H₆⁵⁺ as a chain of three pairs, lowest π state: a lower bound from the local energy, built term by term

An electron moves around these fixed nuclei, with positions (x, y, z) in bohr:
  1: charge 1 at (0, 0, −9.28)
  2: charge 1 at (0, 0, −6.08)
  3: charge 1 at (0, 0, −1.6)
  4: charge 1 at (0, 0, 1.6)
  5: charge 1 at (0, 0, 6.08)
  6: charge 1 at (0, 0, 9.28)
E is the lowest level that is odd in x. In atomic units, without the constant repulsion between the nuclei, H = −∇²/2 + V, where V is the sum over the nuclei of −(charge)/(distance from the nucleus). The lowest such state is χ = x times a positive function, as it has no nodes beyond those that its symmetry forces. Since ∇²χ = 0, ∇²(χf) = χΔf, where Δf = ∇²f + 2∇χ·∇f/χ.
A variational calculation with many Gaussians gives E ≈ −0.9121 (computed). The task is to prove a lower bound without a basis set.

Terms that are alike share a coefficient, and are written as sums:
  Σ is over all the nuclei
  Σ_A is over nuclei 1 and 6
  Σ_B is over nuclei 2 and 5
  Σ_C is over nuclei 3 and 4
  Σ_K is over the pairs (1, 2) and (6, 5), 3.2 apart
  Σ_L is over the pair (3, 4), 3.2 apart
  Σ_M is over the pairs (2, 3) and (5, 4), 4.5 apart
Inside a sum, a is the electron's distance from the first nucleus and b from the second. So |∇a| = 1 and Δa = 4/a, and c = ∇a·∇b is the cosine of the angle between the directions to the two nuclei. Also r² = x² + y² + z².

The local energy of φ = χ exp(−S) is
  W = Hφ/φ = V + ΔS/2 − |∇S|²/2.
For any state ψ of this symmetry, integration by parts gives ⟨ψ|H − W|ψ⟩ = ∫|∇ψ − ψ∇φ/φ|²/2 ≥ 0, so E ≥ inf W (Barta's inequality). Here S must be finite inside the region. It may have cusps, but no kink across a surface, which would add a delta function to W. W is concave in the coefficients of S, so optimizing them is a convex problem with one constraint for each configuration, and only a few constraints are active. Adding a multiple of f to S changes W at the rate Δf/2 − ∇S·∇f. It can raise the best bound by at most its coefficient times the sum of these rates, weighted by the active constraints' Lagrange multipliers. Limits are for ε → 0⁺. Where W diverges, the constraint is that its leading coefficient is not negative, and the rates are those of that coefficient. The rates use the printed coefficients. Multipliers and optimized values are only computed. The multipliers add up to 1, apart from those where W diverges, and negligible ones are left out. “Proved” means that W ≥ the bound was verified for all configurations by interval arithmetic on boxes, with 1/r as a coordinate far away, and with each pole bounded through its coefficient. Proved bounds are rounded down, and the gaps and their percentages come from the bounds and E as printed.

Start with S = α Σ_A(a) + β Σ_B(a) + γ Σ_C(a), a product of orbitals on all the nuclei. W's poles at the nuclei must not be negative, so α ≥ 1/2, β ≥ 1/2 and γ ≥ 1/2. But far away all the ∇a are parallel, so |∇S|² tends to at least 9, and the best bound is only −9/2. S needs each cusp only near its own nucleus.

Each new term comes from a scan of simple ones, with additive constants sized from the variational calculation. Every candidate in turn is added, with all the coefficients roughly optimized, and one is picked by how close its bound comes to the computed E, with a penalty for a long formula. The other candidates shown are sampled afterwards, favouring those that gain, but leaving out any that beat it or nearly tie. Pairs of the candidates shown are tried too, though some may be skipped. A pair is kept only if it looks clearly better than those tried that include the term picked and have no tiny coefficient. The search also tries dropping a term that it added earlier, or changing any additive constant in it. These tries are reported only when they are adopted.

Round 1. About 190 candidates are tried for a term δf, including these:
  f = z²/(2 + r²)², Δf = 2/(2 + r²)² − 36z²/(2 + r²)³ + 24r²z²/(2 + r²)⁴.
  f = Σ_M(1/(10 + ab)), Δf = Σ_M(−4a/(b(10 + ab)²) − 4b/(a(10 + ab)²) − 2c/(10 + ab)² + 2a²/(10 + ab)³ + 2b²/(10 + ab)³ + 4abc/(10 + ab)³).
  f = 1/Σ(a), for which, with m for the sum, ∇m = Σ((1)∇a), Δm = Σ(4/a) and Δf = 2|∇m|²/m³ − Δm/m².
  f = Σ_K(ab/(a + b)), Δf = Σ_K(4a/(b(a + b)) + 4b/(a(a + b)) + 2c/(a + b) − 2a(3 + c)/(a + b)² − 2b(3 + c)/(a + b)² + 4ab(1 + c)/(a + b)³).
  f = ln(20 + r²), Δf = 10/(20 + r²) − 4r²/(20 + r²)².
  f = ln(Σ_A(exp(−0.4a)) + Σ_B(exp(−0.4a)) + 2 Σ_C(exp(−0.4a))).
  f = Σ_M((a − b)³), Δf = Σ_M(−12a²/b + 48a + 12b²/a − 48b − 12ac + 12bc).
With all the coefficients optimized again:
  f | best δ | bound
  z²/(2 + r²)² | no gain (meaning under about 1% of what is left to gain)
  Σ_M(1/(10 + ab)) | −26 | −0.995
  1/Σ(a) | −1300 | −1.382
  Σ_K(ab/(a + b)) | 2.1 | −2.098
  ln(20 + r²) | no gain
  ln(Σ_A(exp(−0.4a)) + Σ_B(exp(−0.4a)) + 2 Σ_C(exp(−0.4a))) | −1.8 | −0.924
  Σ_M((a − b)³) | no gain
Keep ln(Σ_A(exp(−0.4a)) + Σ_B(exp(−0.4a)) + 2 Σ_C(exp(−0.4a))), so that S = α Σ_A(a) + β Σ_B(a) + γ Σ_C(a) + δ ln(Σ_A(exp(−0.4a)) + Σ_B(exp(−0.4a)) + 2 Σ_C(exp(−0.4a))).
With δ = −1.8, γ = 0.045, β = 0.11 and α = 0.062, E ≥ −0.9245 is proved, which leaves a gap of 0.012 to the computed E.
At the optimum, the active constraints are:
  (1) (2.4, 0, 0), 2.9 from nuclei 3 and 4: multiplier 0.9
  (2) (0, 0, 11.3), 2.0 from nucleus 6: multiplier 0.06
  (3) (0.7, 0, 6.7), 0.94 from nucleus 5: multiplier 0.04

Round 2. About 170 candidates are tried for a term ηf, including these:
  f = √(10 + r²), Δf = 5/√(10 + r²) − r²/((10 + r²)√(10 + r²)).
  f = Σ_M((a − b)⁴), Δf = Σ_M(16(a − b)³/a − 16(a − b)³/b + 24(1 − c)(a − b)²).
  f = Σ_C(ln(3 + a)), Δf = Σ_C(4/(a(3 + a)) − 1/(3 + a)²).
  f = Σ_B(ln(1 + a)), Δf = Σ_B(4/(a(1 + a)) − 1/(1 + a)²).
With all the coefficients optimized again:
  f | rates at (1), (2), (3) | weighted sum | best η | bound
  √(10 + r²) | 0.14, −0.94, −0.23 | 0.060 | 0.15 | −0.9175
  Σ_M((a − b)⁴) | 40, −78, −460 | 13 | 0.000065 | −0.9237
  Σ_C(ln(3 + a)) | −0.0024, −0.14, −0.062 | −0.013 | −0.43 | −0.9188
  Σ_B(ln(1 + a)) | −0.0085, −0.19, 0.59 | 0.0046 | 0.25 | −0.9237
Keep √(10 + r²), so that S = α Σ_A(a) + β Σ_B(a) + γ Σ_C(a) + δ ln(Σ_A(exp(−0.4a)) + Σ_B(exp(−0.4a)) + 2 Σ_C(exp(−0.4a))) + η√(10 + r²).
With η = 0.14, δ = −1.89, γ = −0.018, β = 0.09 and α = 0.063, E ≥ −0.9177 is proved, which leaves a gap of 0.0056.
At the optimum, the active constraints are:
  (1) (3.25, 0, 1.48), 3.3 from nucleus 4: multiplier 0.77
  (2) (0, 0, 0), 1.6 from nuclei 3 and 4: multiplier 0.15
  (3) (0.9, 0, 6.6), 1.0 from nucleus 5: multiplier 0.08

Round 3. About 160 candidates are tried for a term ζf, including these:
  f = 1/Σ(1/(5 + a)), for which, with m for the sum, ∇m = Σ((−1/(5 + a)²)∇a), Δm = Σ(2/(5 + a)³ − 4/(a(5 + a)²)) and Δf = 2|∇m|²/m³ − Δm/m².
  f = Σ_L(1/(a + b)), Δf = Σ_L(−4/(a(a + b)²) − 4/(b(a + b)²) + 4(1 + c)/(a + b)³).
  f = Σ_M(ln(20 + ab)), Δf = Σ_M(4a/(b(20 + ab)) + 4b/(a(20 + ab)) + 2c/(20 + ab) − a²/(20 + ab)² − b²/(20 + ab)² − 2abc/(20 + ab)²).
  f = Σ_L((a − b)²), Δf = Σ_L(20 − 8a/b − 8b/a − 4c).
Two more from the sample are left out, because their weighted sums of rates are unreliable.
With all the coefficients optimized again:
  f | rates at (1), (2), (3) | weighted sum | best ζ | bound
  1/Σ(1/(5 + a)) | −0.035, 0.14, 0.12 | 0.0037 | 0.60 | −0.9166
  Σ_L(1/(a + b)) | 0.015, −0.24, 0.0038 | −0.024 | −0.11 | −0.9155
  Σ_M(ln(20 + ab)) | −0.095, 0.55, 0.19 | 0.025 | 0.093 | −0.9157
  Σ_L((a − b)²) | 0.49, 4, −0.75 | 0.92 | 0.0020 | −0.9160
Keep Σ_L(1/(a + b)), so that S = α Σ_A(a) + β Σ_B(a) + γ Σ_C(a) + δ ln(Σ_A(exp(−0.4a)) + Σ_B(exp(−0.4a)) + 2 Σ_C(exp(−0.4a))) + η√(10 + r²) + ζ Σ_L(1/(a + b)).
With ζ = −0.1, η = 0.22, δ = −1.94, γ = −0.056, β = 0.07 and α = 0.074, E ≥ −0.9157 is proved, which leaves a gap of 0.0036.
At the optimum, the active constraints are:
  (1) (2.9, 0, 1.9), 2.9 from nucleus 4: multiplier 0.83
  (2) (1, 0, 1.3), 1.0 from nucleus 4: multiplier 0.15
  (3) (0.7, 0, 6.5), 0.82 from nucleus 5: multiplier 0.02

Round 4. About 150 candidates are tried for a term κf, including these:
  f = Σ_K(ab/(3 + a + b)), Δf = Σ_K(4a/(b(3 + a + b)) + 4b/(a(3 + a + b)) + 2c/(3 + a + b) − 2a(3 + c)/(3 + a + b)² − 2b(3 + c)/(3 + a + b)² + 4ab(1 + c)/(3 + a + b)³).
  f = Σ_K(ab/(1 + a + b)), Δf = Σ_K(4a/(b(1 + a + b)) + 4b/(a(1 + a + b)) + 2c/(1 + a + b) − 2a(3 + c)/(1 + a + b)² − 2b(3 + c)/(1 + a + b)² + 4ab(1 + c)/(1 + a + b)³).
  f = ln(Σ(1/(10 + a))), for which, with m for the sum, ∇m = Σ((−1/(10 + a)²)∇a), Δm = Σ(2/(10 + a)³ − 4/(a(10 + a)²)) and Δf = Δm/m − |∇m|²/m².
  f = Σ_L(ln(2 + ab)), Δf = Σ_L(4a/(b(2 + ab)) + 4b/(a(2 + ab)) + 2c/(2 + ab) − a²/(2 + ab)² − b²/(2 + ab)² − 2abc/(2 + ab)²).
  f = Σ_K(ln(10 + ab)), Δf = Σ_K(4a/(b(10 + ab)) + 4b/(a(10 + ab)) + 2c/(10 + ab) − a²/(10 + ab)² − b²/(10 + ab)² − 2abc/(10 + ab)²).
The rates are left out, because not all their weighted sums are reliable.
With all the coefficients optimized again:
  f | best κ | bound
  Σ_K(ab/(3 + a + b)) | −0.078 | −0.9154
  Σ_K(ab/(1 + a + b)) | −0.076 | −0.9154
  ln(Σ(1/(10 + a))) | 2.5 | −0.9145
  Σ_L(ln(2 + ab)) | no gain
  Σ_K(ln(10 + ab)) | −0.28 | −0.9144
Keep Σ_K(ln(10 + ab)), so that S = α Σ_A(a) + β Σ_B(a) + γ Σ_C(a) + δ ln(Σ_A(exp(−0.4a)) + Σ_B(exp(−0.4a)) + 2 Σ_C(exp(−0.4a))) + η√(10 + r²) + ζ Σ_L(1/(a + b)) + κ Σ_K(ln(10 + ab)).
With κ = −0.3, ζ = −0.25, η = 0.24, δ = −2.07, γ = −0.0994, β = 0.158 and α = 0.0557, E ≥ −0.9145 is proved, which leaves a gap of 0.0024.
At the optimum, the active constraints are:
  (1) (3.1, 0, 2.4), 3.2 from nucleus 4: multiplier 0.54
  (2) (1.63, 0, 2.17), 1.7 from nucleus 4: multiplier 0.28
  (3) (1.2, 0, 0), 2.0 from nuclei 3 and 4: multiplier 0.14
  (4) (5.3, 0, 0), 5.5 from nuclei 3 and 4: multiplier 0.02
  (5) (0, 0, 11.7), 2.4 from nucleus 6: multiplier 0.02

Round 5. About 150 candidates are tried for a term νf, including these:
  f = z²/(20 + r²)², Δf = 2/(20 + r²)² − 36z²/(20 + r²)³ + 24r²z²/(20 + r²)⁴.
  f = Σ_C(ln(20 + a²)), Δf = Σ_C(10/(20 + a²) − 4a²/(20 + a²)²).
  f = Σ_K((a − b)⁴), Δf = Σ_K(16(a − b)³/a − 16(a − b)³/b + 24(1 − c)(a − b)²).
  f = Σ_B(ln(20 + a²)), Δf = Σ_B(10/(20 + a²) − 4a²/(20 + a²)²).
With all the coefficients optimized again:
  f | rates at (1), (2), (3), (4), (5) | weighted sum | best ν | bound
  z²/(20 + r²)² | −0.00022, −0.0022, 0.0022, 0.00043, 0.00059 | −0.00041 | −1.9 | −0.91384
  Σ_C(ln(20 + a²)) | −0.092, 0.096, 0.29, −0.25, −0.30 | 0.0068 | 0.13 | −0.91395
  Σ_K((a − b)⁴) | 9.9, −12, −19, 17, −64 | −1.6 | −0.000081 | −0.91433
  Σ_B(ln(20 + a²)) | −0.034, 0.075, 0.085, −0.16, −0.29 | 0.0055 | 0.13 | −0.91411
Keep z²/(20 + r²)², so that S = α Σ_A(a) + β Σ_B(a) + γ Σ_C(a) + δ ln(Σ_A(exp(−0.4a)) + Σ_B(exp(−0.4a)) + 2 Σ_C(exp(−0.4a))) + η√(10 + r²) + ζ Σ_L(1/(a + b)) + κ Σ_K(ln(10 + ab)) + νz²/(20 + r²)².
With ν = −2, κ = −0.29, ζ = −0.3, η = 0.27, δ = −2.05, γ = −0.101, β = 0.126 and α = 0.0776, E ≥ −0.91391 is proved, which leaves a gap of 0.0018.
At the optimum, the active constraints are:
  (1) (3.6, 0, 2), 3.6 from nucleus 4: multiplier 0.51
  (2) (1.55, 0, 0), 2.2 from nuclei 3 and 4: multiplier 0.25
  (3) (1.4, 0, 2.6), 1.7 from nucleus 4: multiplier 0.12
  (4) (1.8, 0, 6.3), 1.8 from nucleus 5: multiplier 0.06
  (5) (0.9, 0, 2.2), 1.1 from nucleus 4: multiplier 0.05
  (6) (0, 0, 12.8), 3.5 from nucleus 6: multiplier 0.01

Round 6. About 140 candidates are tried for a term τf, including these:
  f = ln(Σ(1/(1 + a)²)), for which, with m for the sum, ∇m = Σ((−2/(1 + a)³)∇a), Δm = Σ(6/(1 + a)⁴ − 8/(a(1 + a)³)) and Δf = Δm/m − |∇m|²/m².
  f = Σ_K((a − b)⁴).
  f = ln(2 Σ_A(exp(−0.5a)) + Σ_B(exp(−0.5a)) + Σ_C(exp(−0.5a))).
  f = ln(Σ_A(exp(−0.4a)) + Σ_B(exp(−0.4a)) + 0.7 Σ_C(exp(−0.4a))).
  f = ln(2 Σ_A(exp(−0.6a)) + Σ_B(exp(−0.6a)) + Σ_C(exp(−0.6a))).
With all the coefficients optimized again:
  f | rates at (1), (2), (3), (4), (5), (6) | weighted sum | best τ | bound
  ln(Σ(1/(1 + a)²)) | 0.133, −0.0702, −0.0813, −0.0511, −0.536, 0.276 | 0.013 | 0.0033 | −0.91380
  Σ_K((a − b)⁴) | 12.7, −13.4, −18.1, 19.7, −26.7, −37.5 | 0.43 | no gain
  ln(2 Σ_A(exp(−0.5a)) + Σ_B(exp(−0.5a)) + Σ_C(exp(−0.5a))) | 0.159, −0.142, −0.143, −0.132, −0.377, 0.317 | 0.0048 | 0.16 | −0.91355
  ln(Σ_A(exp(−0.4a)) + Σ_B(exp(−0.4a)) + 0.7 Σ_C(exp(−0.4a))) | 0.12, −0.11, −0.12, −0.10, −0.27, 0.27 | 0.0025 | 0.049 | −0.91381
  ln(2 Σ_A(exp(−0.6a)) + Σ_B(exp(−0.6a)) + Σ_C(exp(−0.6a))) | 0.20, −0.17, −0.18, −0.16, −0.49, 0.38 | 0.0076 | 0.089 | −0.91349
Keep ln(2 Σ_A(exp(−0.6a)) + Σ_B(exp(−0.6a)) + Σ_C(exp(−0.6a))), so that S = α Σ_A(a) + β Σ_B(a) + γ Σ_C(a) + δ ln(Σ_A(exp(−0.4a)) + Σ_B(exp(−0.4a)) + 2 Σ_C(exp(−0.4a))) + η√(10 + r²) + ζ Σ_L(1/(a + b)) + κ Σ_K(ln(10 + ab)) + νz²/(20 + r²)² + τ ln(2 Σ_A(exp(−0.6a)) + Σ_B(exp(−0.6a)) + Σ_C(exp(−0.6a))).
With τ = 0.09, ν = −2, κ = −0.3, ζ = −0.32, η = 0.29, δ = −2.283, γ = −0.1234, β = 0.113 and α = 0.0873, E ≥ −0.91353 is proved, which leaves a gap of 0.0014.

In all, S = 0.0873 Σ_A(a) + 0.113 Σ_B(a) − 0.1234 Σ_C(a) − 2.283 ln(Σ_A(exp(−0.4a)) + Σ_B(exp(−0.4a)) + 2 Σ_C(exp(−0.4a))) + 0.29√(10 + r²) − 0.32 Σ_L(1/(a + b)) − 0.3 Σ_K(ln(10 + ab)) − 2z²/(20 + r²)² + 0.09 ln(2 Σ_A(exp(−0.6a)) + Σ_B(exp(−0.6a)) + Σ_C(exp(−0.6a)))
gives E ≥ −0.91353. The gap is 0.16% of the binding energy, −E.